Casimir bounds for Cu₁₁ as an 11-site fragment of the triangular lattice

All 11 sites are Cu²⁺ (s = 1/2). H = Σ J Sᵢ·Sⱼ over 19 bonds (model values, cm⁻¹):
J = 40 on the path 1–2–…–5, 1–3, 3–5, 4–6, 4–7, 5–7, 5–8, 6–7, 6–9, 7–8, 7–9, 7–10, 8–10, 9–10, 9–11, 10–11
Bound E₀, the lowest of its 2048 energies, by splitting H into solvable pieces.

Bounds are rounded outwards (lower ones down, upper ones up). Gaps, the slack and its shares come from the printed numbers.

If H is a sum of pieces, E₀ is at least the sum of their lowest eigenvalues. S(A) sums the spins on the sites A, so S(A)² = Σ s(s+1) + 2Σ Sᵢ·Sⱼ. Two such spins of sizes a and b, coupled to c (written a ⊗ b → c), have S(A)·S(B) = [c(c+1) − a(a+1) − b(b+1)]/2. Images are under the 4 symmetries generated by (4 5)(6 8)(9 10) and (1 2).

Minimizing each bond, E₀ ≥ −19×40×(1/2)×(1/2 + 1) = −570. That would need S₇·S(4,5,6,8,9,10) = −6×0.75 = −4.5, below its minimum −2.

A star is a site with some of its neighbours. A linear program shares the couplings among stars:
  20 S₇·S(4,5,6,8,9,10) ≥ −20×(1/2)×(3 + 1) = −40
  20 S₃·S(1,2,4,5) ≥ −20×(1/2)×(2 + 1) = −30
  20 S₄·S(3,5,6,7) ≥ −20×(1/2)×(2 + 1) = −30; likewise S₅·S(3,4,7,8)
  20 S₉·S(6,7,10,11) ≥ −20×(1/2)×(2 + 1) = −30; likewise S₁₀·S(7,8,9,11)
  20 S₆·S(4,7,9) ≥ −20×(1/2)×(3/2 + 1) = −25; likewise S₈·S(5,7,10)
  20 S₁·S(2,3) ≥ −20×(1/2)×(1 + 1) = −20; likewise S₂·S(1,3)
  20 S₁₁·S(9,10) ≥ −20×(1/2)×(1 + 1) = −20
Pairs in several pieces get their full J: 2×20 = 40 on 1–2, 1–3, 3–4, 4–5, 4–6, 4–7, 6–7, 6–9, 7–9, 9–10, 9–11 (and pairs equivalent by symmetry). So E₀ ≥ −40 − 30 − 2×30 − 2×30 − 2×25 − 2×20 − 20 = −300. No weights do better: ⟨Sᵢ·Sⱼ⟩ = −0.75 on 1–2; −0.25 on 1–3, 2–3, 4–5, 7–9, 7–10, 9–10; −0.5 on 3–4, 3–5, 6–9, 8–10, 9–11, 10–11; −0.375 on 4–6, 4–7, 5–7, 5–8, 6–7, 7–8 obeys all such inequalities at this energy. But it makes S(1,2,3)² = 2.25 + 2×(−0.75 − 2×0.25) = −0.25, below its minimum 0.75.

Adding triangles:
  20 S₇·S(4,5,9,10) ≥ −20×(1/2)×(2 + 1) = −30
  20 S(1,2,3)² ≥ 20×(1/2)×(3/2) = 15
  20 S(3,4,5)² ≥ 20×(1/2)×(3/2) = 15
  10 S(4,6,7)² ≥ 10×(1/2)×(3/2) = 7.5; likewise S(5,7,8)²
  20 S₆·S(4,9) ≥ −20×(1/2)×(1 + 1) = −20; likewise S₈·S(5,10)
  10 S(6,7,9)² ≥ 10×(1/2)×(3/2) = 7.5; likewise S(7,8,10)²
  20 S(9,10,11)² ≥ 20×(1/2)×(3/2) = 15
Pairs in several pieces get their full J: 2×20 = 40 on 4–6, 4–7, 6–7, 6–9, 7–9 (and pairs equivalent by symmetry). Subtract the squares' s(s+1) terms, 300×0.75 = 225. So E₀ ≥ −30 + 15 + 15 + 2×7.5 − 2×20 + 2×7.5 + 15 − 225 = −220. Bicliques such as S(3,7)·S(4,5) gain nothing.

S(A)², S(B)² and S(A)·S(B) commute, so mixed pieces are solvable too, bonded or not:
  40 S₇·S(4,5,6,8,9,10) + 5 S(4,5,6,8,9,10)² is least at 1/2 ⊗ 2 → 3/2: 40×(−1.5) + 5×6 = −30
  −10 S(4,6,9)·S(5,8,10) + 15 S(4,6,9)² + 15 S(5,8,10)² is least at 1/2 ⊗ 1/2 → 1: −10×0.25 + 15×0.75 + 15×0.75 = 20
  20 S(1,2,3)² ≥ 20×(1/2)×(3/2) = 15
  20 S(3,4,5)² ≥ 20×(1/2)×(3/2) = 15
  20 S(9,10,11)² ≥ 20×(1/2)×(3/2) = 15
  −40 S₄·S₉ ≥ −40×(1/2)×(1/2) = −10; likewise S₅·S₁₀
Pairs in several pieces get their full J: 40 + 10 − 10 = 40 on 4–5, 9–10; 30 + 10 = 40 on 4–6, 6–9; 10 − 10 = 0 on 4–8, 4–10, 6–8, 6–10; 30 + 10 − 40 = 0 on 4–9 (and pairs equivalent by symmetry). Subtract the squares' s(s+1) terms, 300×0.75 = 225. So E₀ ≥ −30 + 20 + 15 + 15 + 15 − 2×10 − 225 = −210.

Any state's mean energy bounds E₀ from above. A collinear state with 2, 4, 5, 9, 10 down frustrates 1–3, 4–5, 6–7, 7–8, 9–10 and gives −14×10 + 5×10 = −90. In a coupled state Sᵢ acts as gᵢS(A) (projection theorem), with g = 1 at first. Joining A to B adds the energy K times the product S(A)·S(B), where K = Σ J gᵢgⱼ over the bonds between them:
  Align S(5,10) to 1: g = 1/2.
  Align S(7,11) to 1: g = 1/2.
  S(5,10) with S₈, 1 ⊗ 1/2 → 1/2: product (0.75 − 2 − 0.75)/2 = −1, K = 2×40×(1/2) = 40, energy −40; g scales by (2 − 1)/0.75 = 4/3 and −1/3.
  S₁ with S₂, 1/2 ⊗ 1/2 → 0: product (0 − 0.75 − 0.75)/2 = −0.75, K = 40, energy −30.
  S(5,8,10) with S(7,11), 1/2 ⊗ 1 → 1/2: product (0.75 − 0.75 − 2)/2 = −1, K = 3×40×(1/2)×(2/3) + 40×(−1/3)×(1/2) = 100/3, energy −100/3; g scales by (0.75 − 1)/0.75 = −1/3 and 4/3.
  S(5,7,8,10,11) with S₆, 1/2 ⊗ 1/2 → 1: product (2 − 0.75 − 0.75)/2 = 0.25, K = 40×(2/3) = 80/3, energy 20/3; g scales by 1/2 and 1/2.
  S(5,6,7,8,10,11) with S₉, 1 ⊗ 1/2 → 1/2: product (0.75 − 2 − 0.75)/2 = −1, K = 40×(1/2) + 2×40×(1/3) + 40×(−1/9) = 380/9, energy −380/9; g scales by (2 − 1)/0.75 = 4/3 and −1/3.
  S₃ with S(5…11), 1/2 ⊗ 1/2 → 1: product (2 − 0.75 − 0.75)/2 = 0.25, K = 40×(−4/27) = −160/27, energy −40/27; g scales by 1/2 and 1/2.
  S(3,5…11) with S₄, 1 ⊗ 1/2 → 1/2: product (0.75 − 2 − 0.75)/2 = −1, K = 40×(1/2) + 40×(−2/27) + 40×(1/3) + 40×(2/9) = 1060/27, energy −1060/27.
So E₀ ≤ −40 − 30 − 100/3 + 20/3 − 380/9 − 40/27 − 1060/27 = −4850/27, with S = 1/2 carried by S(3…11).

method | certified E₀ | relative gap to −192.25
19 bonds | ≥ −570.00 | 196%
+ 123 stars | ≥ −300.00 | 56%
+ 9 triangles | ≥ −220.00 | 14%
+ 8 bicliques | ≥ −220.00 | 14%
7 pieces as above | ≥ −210.00 | 9.2%
best mixed pieces found on pairs, ≤ 6 connected sites, stars or bicliques (0.2 s) | ≥ −207.41 | 7.9%
SDP, ⟨O†O⟩ ≥ 0 for O linear in the spins (28 moments, <0.1 s) | ≥ −303.33 | 58%
SDP, O quadratic (400 moments, 0.4 s) | ≥ −194.69 | 1.3%
collinear | ≤ −90.00 | 53%
coupled | ≤ −179.62 | 6.6%
diagonalization (blocks ≤ 165, <0.1 s) | −192.26 to −192.25 | 0

Uncertified ⟨Sᵢ·Sⱼ⟩, averaged over images, in the ground state (coupled state in brackets): −0.750 (−0.750) on 1–2, 0.000 (0.000) on 1–3, −0.356 (−0.269) on 3–4, 0.059 (0.074) on 4–5, −0.436 (−0.417) on 4–6, −0.309 (−0.278) on 4–7, 0.114 (0.167) on 6–7, −0.436 (−0.500) on 6–9, −0.309 (−0.333) on 7–9, 0.059 (0.111) on 9–10, −0.356 (−0.333) on 9–11. The last split's slack, −192.25 + 210 = 17.75, divides among its pieces by how far their means in that state (from unrounded correlations) exceed their minima:
piece | mean | minimum | share with images
−10 S(4,6,9)·S(5,8,10) + 15 S(4,6,9)² + 15 S(5,8,10)² | 24.8 | 20 | 27%
20 S(3,4,5)² | 18.9 | 15 | 22%
20 S(9,10,11)² | 18.9 | 15 | 22%
−40 S₄·S₉ | −8.1 | −10 | 21%
40 S₇·S(4,5,6,8,9,10) + 5 S(4,5,6,8,9,10)² | −28.66 | −30 | 8%
20 S(1,2,3)² | 15 | 15 | 0%

Diagonalization finds S = 1/2 for the ground state. It puts other total spins, led by 3/2, above −163.90, so at least 28.35 cm⁻¹ higher.